Moment hierarchy for the spin-1 Heisenberg model on the octahedral lattice

Spins 1 sit on the infinite octahedral lattice (corner-sharing octahedra, as the anions of a cubic perovskite). Its 3D cell has three sites (A1 to A3), and A2(−1,0,0) is A2 shifted by (−1,0,0) cells. Each cell's twelve bonds are equivalent, with J = 1: A1–A2, A1–A2(−1,0,0), A1–A2(0,0,1), A1–A2(−1,0,1), A1–A3, A1–A3(−1,0,0), A1–A3(0,1,0), A1–A3(−1,1,0), A2–A3, A2–A3(0,1,0), A2–A3(0,0,−1), A2–A3(0,1,−1).
H = Σ J Sᵢ·Sⱼ counts each bond once, with ħ = 1. Bound the ground-state energy per site, e.

Bounds and proved ranges are rounded outwards (lower ends down, upper ends up), and a tiny safety margin can shift even round values. Gaps and percentages come from the printed numbers.

Let c be the mean of ⟨S·S⟩ over the bonds. Then e = 4c. Squares give a first bound. Their four-spin terms cancel by S×S = iS, and an unbonded pair is given its extreme S·S.
Let S be A1's spin, and L the sum over A2, A2(−1,0,0), A2(0,0,1), A2(−1,0,1), A3, A3(−1,0,0), A3(0,1,0), A3(−1,1,0). For U = −7S − L + iS×L and V = 7 + S·L,
  0 ≤ U†·U + V² = 147 + 39S·L + 3L².
On average S·L = 8c and L² ≤ 56 + 16c, so 360c ≥ −315.
Multiplying by 1/90 gives e ≥ −3.5000.

Any state bounds e from above. These repeat a unit along the given cell vectors, perhaps with commuting or disjoint gates on top, so that interval arithmetic can evaluate them on the infinite lattice.
optimized unit | repeated by | e ≤
three unentangled spins | (1,0,0) (0,1,0) (0,0,1) | −2 + 10⁻⁶
three spins with 12 commuting gates exp(−iθSᶻSᶻ), one a bond, in local axes | (1,0,0) (0,1,0) (0,0,1) | −2.2577
one 6-site cluster | (1,1,0) (1,0,1) (0,1,1) | −2.1471
two 6-site clusters joined by four 3-site gates | (1,1,−2) (1,0,1) (0,1,1) | −2.2265

The matrix ⟨P†Q⟩ over any list of operators is positive semidefinite in every state. A ground state averaged over symmetries keeps its energy, so entries can be equated under translations and 48 point operations, and many vanish or coincide by spin symmetries and time reversal. Optimizing over the remaining entries, or moments, is a semidefinite program, whose dual certificate is verified in interval arithmetic. The list is centred on A1, with 1 included, and reach is the sum of an operator's sites' distances from the centre, in bonds. For example, with A1, A2, A3 as sites 0 to 2, the matrix's real part, summed over components, includes
P \ Q | S₀ | S₁ | S₂ | iS₀×S₁ | iS₀×S₂
S₀ | 2 | c | c | −c | −c
S₁ | c | 2 | c | c | 0
S₂ | c | c | 2 | 0 | c
iS₀×S₁ | −c | c | 0 | 4 − c − ⟨(S₀·S₁)²⟩ | 2c − Re⟨(S₀·S₁)(S₀·S₂)⟩
iS₀×S₂ | −c | 0 | c | 2c − Re⟨(S₀·S₁)(S₀·S₂)⟩ | 4 − c − ⟨(S₀·S₂)²⟩

rung | operators added (how many) | moments | e ≥ | relative gap to −2.2577 | seconds
1 | Sᵢ to reach 1 (9) | 5 | −4.0001 | 77% | <0.1
2 | Sᵢ to reach 2 (39) | 21 | −4.0001 | 77% | <0.1
3 | Sᵢ·Sⱼ on bonds to reach 4 (96) | 123 | −4.0001 | 77% | 0.1
4 | Sᵢ×Sⱼ on bonds to reach 4 (96) | 312 | −2.6571 | 18% | 0.4
5 | rank-2 SᵢSⱼ on bonds to reach 4 (96) | 312 | −2.6565 | 18% | 0.5
6 | products of spins two steps apart to reach 2 (150) | 873 | −2.5461 | 13% | 2
7 | three-spin products to reach 2 (112) | 952 | −2.5156 | 11% | 3
8 | Sᵢ to reach 3 (107); Sᵢ·Sⱼ on bonds to reach 6 (320); rank-2 SᵢSⱼ on bonds to reach 6 (320); three-spin products to reach 3 (304) | 4054 | −2.4824 | 10% | 52
Rank 2 is the symmetric traceless part of the tensor product, and pairs two steps apart get all three products. Three-spin products live on connected triples, as Sᵢ(Sⱼ·Sₖ) and Sᵢ·(Sⱼ×Sₖ).

Starting from rung 7's −2.5156, each group of operators is either dropped or extended by one shell, and the extensions' gains were used to choose rung 8:
operators | e ≥ if dropped | next reach (how many) | moments | e ≥ if extended
Sᵢ | −2.6155 | 3 (107) | 1192 | −2.5019
Sᵢ·Sⱼ on bonds | −2.5401 | 5 (216) | 1268 | −2.5147
Sᵢ×Sⱼ on bonds | −2.6161 | 5 (216) | 1580 | −2.4976
rank-2 SᵢSⱼ on bonds | −2.5156 | 5 (216) | 1896 | −2.5156
products of spins two steps apart | −2.5640 | 3 (390) | 1804 | −2.5074
three-spin products | −2.5461 | 3 (304) | 1906 | −2.4868
Dropping Sᵢ×Sⱼ on bonds costs most, 0.1005 or 39% of that rung's gap. Of the extensions that were run, that of three-spin products gains most, 0.0288 or 11% of that rung's gap.

Rung 8 raises the −3.5000 worked out above to −2.4824, with a separate certificate that isn't printed. So −2.4824 ≤ e ≤ −2.2577, which is 0.2577 to 0.4824 below the unentangled state's −2. Diagonalizing 12 sites with periods (1,1,1) (1,1,−1) (1,−1,1) gives an uncertified −2.5000, which the lower bound rules out for the infinite lattice. Minimizing and maximizing a mean under rung 7 and e ≤ −2.2577 bounds it too.
symmetry-averaged mean | rung 8, uncertified | proved range
S·S on A1–A1(1,0,0) (2 steps) | 0.944 | ≥ 0.526
S·S on A1–A1(0,1,0) (2 steps) | 0.308 | −0.240 to 0.998
S·S on A1–A1(0,1,1) (3 steps) | −0.389 | ≥ −1.438
S·S on A1–A2(1,0,0) (3 steps) | −0.490 | −0.693 to −0.053
S·S on A1–A1(2,0,0) (4 steps) | 0.962 | ≥ −0.677